A two-dimensional donor in a lens-shaped cavity

Hard parabolas keep an electron to r + z < 2 and r − z < 6, with H = −½∇² − 1/r, in effective atomic units. Enclose E, the lowest level that is odd in y, in the continuum (y, z) plane.

Bounds are rounded outwards (lower ones down, upper ones up), as are the least and greatest ratios before they are added. Gaps come from the printed numbers.

The cavity runs from z = −3 to 1, so the free atom gives E ≥ −2/9. The disc of radius 1 about the nucleus fits inside, so a local-energy bound in it gives E ≤ 5.243. The disc of radius 4 contains the cavity, so a local-energy bound in it gives E ≥ −0.1101.

With ξ = r + z, η = r − z and ψ = y f(ξ)g(η), r(H − ε)ψ/ψ = α(ξ) + β(η) − 1, where
  αf = −ξf″ − 1.5f′ − ½εξf,
  βg = −ηg″ − 1.5g′ − ½εηg.
For positive f and g that vanish at the wall, min α + min β ≥ 1 proves E ≥ ε, and max α + max β ≤ 1 proves E ≤ ε, since (H − ε)ψ/ψ then has one sign (Barta). Put ξ = 2t in f and η = 6t in g, with derivatives in t from now on. When a quotient's numerator and denominator are expanded in t^j(1 − t)^(n − j), it is a weighted mean of the ratios of their coefficients.

At ε = 0.49:
  αf = −½t f″ − 0.75f′ − 0.49t f, and a finite α needs f″(1) = −(3/2)f′(1),
  f = (1 − t)(58 − 27t + t³) = 58 − 85t + 27t² + t³ − t⁴,
  α = (63.75 − 32.17t + 4.23t² − 0.49t⁴)/(58 − 27t + t³),
  with ratios 63.75/58 ≈ 1.09914, 222.83/205 ≈ 1.08698, 290.22/267 ≈ 1.08697, 166.95/152 ≈ 1.09836, 35.32/32 ≈ 1.10375.
  βg = −(1/6)t g″ − 0.25g′ − 1.47t g, and a finite β needs g″(1) = −(3/2)g′(1),
  g = (1 − t)(16 + 20t − 7t² − 15t³ + 6t⁴) = 16 + 4t − 27t² − 8t³ + 21t⁴ − 6t⁵,
  β = (−1 − 2.02t + 6.1t² − 17.21t³ + 22.05t⁴ − 8.82t⁵)/(16 + 20t − 7t² − 15t³ + 6t⁴),
  with ratios −1/16 ≈ −0.06250, −7.02/100 ≈ −0.07020, −11.98/233 ≈ −0.05142, −21.03/244 ≈ −0.08619, −7.15/115 ≈ −0.06217, −0.9/20 ≈ −0.04500.
Since 1.0869 − 0.0862 > 1, E ≥ 0.49.

At ε = 0.53:
  αf = −½t f″ − 0.75f′ − 0.53t f,
  f = (1 − t)(36 − 16t − t² + t³) = 36 − 52t + 15t² + 2t³ − t⁴,
  α = (39 − 17.58t − 0.52t² + 0.53t³ − 0.53t⁴)/(36 − 16t − t² + t³),
  with ratios 39/36 ≈ 1.0833, 138.42/128 ≈ 1.0814, 180.74/167 ≈ 1.0823, 102.75/95 ≈ 1.0816, 20.9/20 ≈ 1.0450.
  6βg = −t g″ − 1.5g′ − 9.54t g,
  g = (1 − t)(12 + 17t − 5t² − 13t³ + 5t⁴) = 12 + 5t − 22t² − 8t³ + 18t⁴ − 5t⁵,
  β = (−7.5 − 11.98t + 24.32t² − 89.8t³ + 124.02t⁴ − 47.7t⁵)/[6(12 + 17t − 5t² − 13t³ + 5t⁴)],
  with ratios −7.5/72 ≈ −0.1042, −49.48/462 ≈ −0.1071, −98.6/1098 ≈ −0.0898, −163.72/1164 ≈ −0.1407, −68.04/552 ≈ −0.1233, −8.64/96 ≈ −0.0900.
Since 1.084 − 0.089 < 1, E ≤ 0.53.

Polynomials fitted to flatten α and β do better, and are checked exactly. Numerical solutions guide the fits and each ε. The ranges are taken at ε ≈ E, and gaps are relative to the rise 0.732 above the free level. Degree 2 gave no enclosure.
degree | range of α | range of β | lower | upper | relative gap | seconds
3 | 0.062 | 0.15 | 0.45 | 0.61 | 0.22 | 0.1
4 | 0.0041 | 0.10 | 0.467 | 0.554 | 0.12 | 0.1
6 | 1.1e-5 | 0.0021 | 0.5088 | 0.5105 | 0.0023 | 0.1
8 | 1.5e-8 | 2.3e-5 | 0.509650 | 0.509667 | 2.3e-5 | 0.2
11 | 2.5e-14 | 3.7e-9 | 0.5096585681 | 0.5096585709 | 3.8e-9 | 0.2
α and β approach the separation constants 1.087 and −0.087 (uncertified).

Varying the limit on r + z:
limit on r + z | lower | upper
1.4 | 0.91485 | 0.91486
1.8 | 0.61818 | 0.61819
2 | 0.50965 | 0.50966
2.8 | 0.22408 | 0.22409